The hyperfine ground state of a manganese ion with 17 nuclei

A spin 2, S₁, has H = Σ A S₁·I (model values, MHz) with 1 × ⁵⁵Mn (I = 5/2, A = 60), 2 × ³⁵Cl (I = 3/2, A = 50), 12 × ¹⁴N (I = 1, A = 8) and 2 × ¹⁹F (I = 1/2, A = −6). Bound the lowest energy E₀.

Bounds are rounded outwards (lower ones down, upper ones up), term by term in the sums for δ. Errors come from the printed bounds.

E₀ is at least the sum of the minima of H's parts, and for spins a ≤ b a dot product lies between −a(b+1) and ab. Nucleus by nucleus, E₀ ≥ −60×2×(5/2 + 1) − 2×50×(3/2)×(2 + 1) − 12×8×1×(2 + 1) − 2×6×2×(1/2) = −1170.

Call the groups' total spins S₂ to S₅. A star of bonds has no sign problem, so by Perron–Frobenius the ground state has each at its largest size, K = 5/2 for S₂, 2×3/2 = 3 for S₃, 12×1 = 12 for S₄ and 2×1/2 = 1 for S₅. Lieb–Mattis gives its total spin, S = |5/2 + 3 + 12 − 1 − 2| = 29/2. The collinear state gives E₀ ≤ −2×(60×5/2 + 50×3 + 8×12 + 6×1) = −804, and group by group E₀ ≥ −60×2×(5/2 + 1) − 50×2×(3 + 1) − 8×2×(12 + 1) − 6×2×1 = −1040.

Slice the couplings into nested layers, each with one coupling to a sum of spins S(…):
  10 S₁·S₂ ≥ −10×2×(5/2 + 1) = −70
  42 S₁·S(2,3) ≥ −42×2×(11/2 + 1) = −546
  8 S₁·S(2,3,4) ≥ −8×2×(35/2 + 1) = −296
  −6 S₁·S₅ ≥ −6×2×1 = −12
So E₀ ≥ −924.

The negative couplings give at least −12, and the positive ones can be treated better. Split S₁ into 4 spins 1/2, and minimize each alone. For spin 1/2 and A > 0 the ground state has every group up and the central spin down, mixed with single flip-flops. Its energy is −ΣAK/2 − δ, where the secular equation reads δ = Σ A²K/(2ΣAK + 2δ − A). Here 2ΣAK = 792 and A²K = 60²×5/2 = 9000, 50²×3 = 7500, 8²×12 = 768. The right side falls with δ, so upper and lower bounds alternate, starting from half the largest A:
  δ ≤ 30 gives δ ≥ 9000/792 + 7500/802 + 768/844 ≥ 11.36 + 9.35 + 0.9 = 21.61
  δ ≥ 21.61 gives δ ≤ 9000/775.22 + 7500/785.22 + 768/827.22 ≤ 11.61 + 9.56 + 0.93 = 22.1
  δ ≤ 22.1 gives δ ≥ 9000/776.2 + 7500/786.2 + 768/828.2 ≥ 11.594 + 9.539 + 0.927 = 22.06
  δ ≥ 22.06 gives δ ≤ 9000/776.12 + 7500/786.12 + 768/828.12 ≤ 11.597 + 9.541 + 0.928 = 22.066
So E₀ ≥ −12 − 4×(792/4 + 22.066) = −892.264.

From above, couple spins of sizes a and b to c (a ⊗ b → c), step by step. In a coupled state Sᵢ acts as gᵢS(X) (projection theorem), with g = 1 at first. Joining X to Y adds the energy G times the product S(X)·S(Y), where G = Σ A gᵢgⱼ over the bonds between them:
  Align S(2,3) to 11/2: g = 5/11 for spin 5/2 and 6/11 for spin 3.
  S₁ with S(2,3), 2 ⊗ 11/2 → 7/2: product (15.75 − 6 − 35.75)/2 = −13, G = 60×(5/11) + 50×(6/11) = 600/11, energy −7800/11; g scales by (6 − 13)/15.75 = −4/9 and 13/9.
  S(1,2,3) with S₄, 7/2 ⊗ 12 → 31/2: product (255.75 − 15.75 − 156)/2 = 42, G = 8×(−4/9) = −32/9, energy −448/3; g scales by (15.75 + 42)/255.75 = 7/31 and 24/31.
  S(1,2,3,4) with S₅, 31/2 ⊗ 1 → 29/2: product (224.75 − 255.75 − 2)/2 = −16.5, G = −6×(−28/279) = 56/93, energy −308/31.
So E₀ ≤ −7800/11 − 448/3 − 308/31 < −868.35, with S = 29/2.

Diagonalizing 169 states certifies −888.17 ≤ E₀ ≤ −888.16 MHz. Measured from the upper end, and relative to the 84.16 that it gains below the collinear state, the errors are 335% for nuclei, 180% for groups, 43% for layers, 4.9% for δ and 24% for the coupled state. At total Sᶻ = 29/2, ⟨Sᶻ⟩ ≈ −1.759 for S₁, 2.368 for S₂, 2.877 for S₃, 11.947 for S₄ and −0.933 for S₅.